Does a stack of three dielectric layers reflect at every angle up to 90°?

An infinite stack of period 1 has thicknesses d = 0.1, 0.6 and 0.3 and permittivities ε = 2, 12.5 and 2.5. Let ν be the period over the vacuum wavelength, and λ = (2πν)². Light that has angle θ in vacuum obeys −(p u′)′ = λ w u, with p = 1 and w = ε − sin²θ for TE waves, or p = 1/ε and w = 1 − sin²θ/ε for TM waves. The first gap runs from ν₁ to ν₂. Is any frequency in it for both polarizations and all θ ≤ 90°?

Bounds are rounded outwards (lower ones down, upper ones up). Percentages come from the printed numbers.

As θ grows w falls, so by min–max every edge rises, and only ν₂ at 0° and ν₁ at 90° matter. At 0° the two polarizations have the same bands, so start there with TE. The edges are the two lowest antiperiodic eigenvalues λⱼ = 1/xⱼ, and by Hadamard's theorem the period's transfer matrix has (2 + tr T)/4 = Π(1 − λxⱼ). A layer with r = d/p, m = wd and φ² = λrm multiplies (u, pu′) by [[cos φ, r sin φ/φ], [−λm sin φ/φ, cos φ]]. The running product T is a power series with exact rational coefficients, shown here cut short and rounded:

through layer | r | m | T₁₁ | T₁₂ | T₂₁ | T₂₂
1 | 0.1 | 0.2 | 1 − 0.01λ + 1.6667×10⁻⁵λ² | 0.1 − 0.00033333λ | −0.2λ + 0.00066667λ² | 1 − 0.01λ + 1.6667×10⁻⁵λ²
2 | 0.6 | 7.5 | 1 − 2.38λ + 0.95667λ² | 0.7 − 0.68133λ | −7.7λ + 6.1507λ² | 1 − 3.01λ + 1.4313λ²
3 | 0.3 | 0.75 | 1 − 4.8025λ + 3.1584λ² | 1 − 1.6743λ | −8.45λ + 8.8300λ² | 1 − 3.6475λ + 2.3027λ²

The full, unrounded product has
(2 + tr T)/4 ≈ 1 − 2.1125 λ + 1.365260 λ² − 0.3448755 λ³ + 0.04635478 λ⁴ − 0.003868365 λ⁵ + …

The xⱼ are the Green's operator's eigenvalues, all positive, and Newton's identities give its traces sₙ = Σ xⱼⁿ:
s₁ = Σr Σm/4 = 1×8.45/4 = 2.1125
s₂ ≈ 2.1125 s₁ − 1.365260 × 2 ≈ 1.732136
s₃ ≈ 2.1125 s₂ − 1.365260 s₁ + 0.3448755 × 3 ≈ 1.809652
s₄ ≈ 2.1125 s₃ − 1.365260 s₂ + 0.3448755 s₁ − 0.04635478 × 4 ≈ 2.001204
s₅ ≈ 2.1125 s₄ − 1.365260 s₃ + 0.3448755 s₂ − 0.04635478 s₁ + 0.003868365 × 5 ≈ 2.275687

Since x₁ ≤ s₁, ν₁ ≥ 0.109 (Lyapunov, Krein). The ratio sₙ/sₙ₋₁ bounds x₁ from below, being a weighted mean of the xⱼ. Likewise the roots of (s₃ − xs₂)(s₅ − xs₄) = (s₄ − xs₃)² are Ritz values, and bound x₁ and x₂ from below. From these s₂ to s₅, x² − 1.67252x + 0.592031 ≈ 0, so x₁ ≥ 1.1638 and x₂ ≥ 0.508. Each leaves less of s₅ for the other: x₁⁵ + x₂⁵ ≤ s₅, with x₂ ≤ x₁, gives x₁ ≤ 1.1753 and x₂ ≤ 0.676. The exact traces confirm all four. Without rounding, in terms of ν = 1/(2π√x), and ending at other traces, against a true gap of about 0.06103 (uncertified, from the roots of 2 + tr T):

last trace | ν₁ | ν₂ | share of the gap proved
1 | ≥ 0.109 | ≥ 0.154 | none
2 | [0.138, 0.176] | ≥ 0.164 | none
3 | [0.144, 0.156] | ≥ 0.170 | 22.9%
4 | [0.1459, 0.1504] | [0.177, 0.350] | 43.6%
5 | [0.14681, 0.14753] | [0.193, 0.224] | 74.5%
6 | [0.147019, 0.147081] | [0.2048, 0.2101] | 94.6%
7 | [0.1470390, 0.1470437] | [0.20754, 0.20837] | 99.1%
8 | [0.1470405, 0.1470410] | [0.20799, 0.20812] | 99.9%
9 | [0.1470406, 0.1470407] | [0.208059, 0.208080] | 99.98%

For TM at 90°:

through layer | r | m | T₁₁ | T₁₂ | T₂₁ | T₂₂
1 | 0.2 | 0.05 | 1 − 0.005λ + 4.1667×10⁻⁶λ² | 0.2 − 0.00033333λ | −0.05λ + 8.3333×10⁻⁵λ² | 1 − 0.005λ + 4.1667×10⁻⁶λ²
2 | 7.5 | 0.552 | 1 − 2.45λ + 0.98388λ² | 7.7 − 5.6268λ | −0.602λ + 0.48722λ² | 1 − 2.1854λ + 0.80086λ²
3 | 0.75 | 0.18 | 1 − 2.969λ + 1.5256λ² | 8.45 − 7.8025λ | −0.782λ + 0.97291λ² | 1 − 3.6389λ + 1.9932λ²

The full, unrounded product has
(2 + tr T)/4 ≈ 1 − 1.651975 λ + 0.87968571 λ² − 0.18505701 λ³ + 0.020755928 λ⁴ − 0.0014458226 λ⁵ + …

s₁ = Σr Σm/4 = 8.45×0.782/4 = 1.651975
s₂ ≈ 1.651975 s₁ − 0.87968571 × 2 ≈ 0.96964998
s₃ ≈ 1.651975 s₂ − 0.87968571 s₁ + 0.18505701 × 3 ≈ 0.70378975
s₄ ≈ 1.651975 s₃ − 0.87968571 s₂ + 0.18505701 s₁ − 0.020755928 × 4 ≈ 0.53234168
s₅ ≈ 1.651975 s₄ − 0.87968571 s₃ + 0.18505701 s₂ − 0.020755928 s₁ + 0.0014458226 × 5 ≈ 0.41268273

From these s₂ to s₅, x² − 1.222194x + 0.3380868 ≈ 0, so x₁ ≥ 0.79912 and x₂ ≥ 0.423. Then x₁ ≤ 0.83220 and x₂ ≤ 0.614. The exact traces confirm all four. Without rounding, in terms of ν = 1/(2π√x), and ending at other traces, against a true gap of about 0.041656:

last trace | ν₁ | ν₂ | share of the gap proved
1 | ≥ 0.123 | ≥ 0.175 | none
2 | [0.160, 0.208] | ≥ 0.190 | none
3 | [0.168, 0.187] | ≥ 0.192 | 12.0%
4 | [0.172, 0.183] | [0.195, 0.454] | 28.8%
5 | [0.1744, 0.1781] | [0.203, 0.245] | 59.8%
6 | [0.17566, 0.17614] | [0.2136, 0.2209] | 89.9%
7 | [0.175837, 0.175881] | [0.2168, 0.2180] | 98.2%
8 | [0.1758533, 0.1758574] | [0.21742, 0.21758] | 99.8%
9 | [0.1758548, 0.1758552] | [0.217498, 0.217520] | 99.97%

So ν₁ at 90° lies in [0.1758548, 0.1758552] for TM, and nine traces likewise put it in [0.15380, 0.15381] for TE, against [0.208059, 0.208080] for ν₂ at 0°. Hence 0.1758552 < ν < 0.208059 is in the gap throughout, which is 53% of the gap proved at 0°.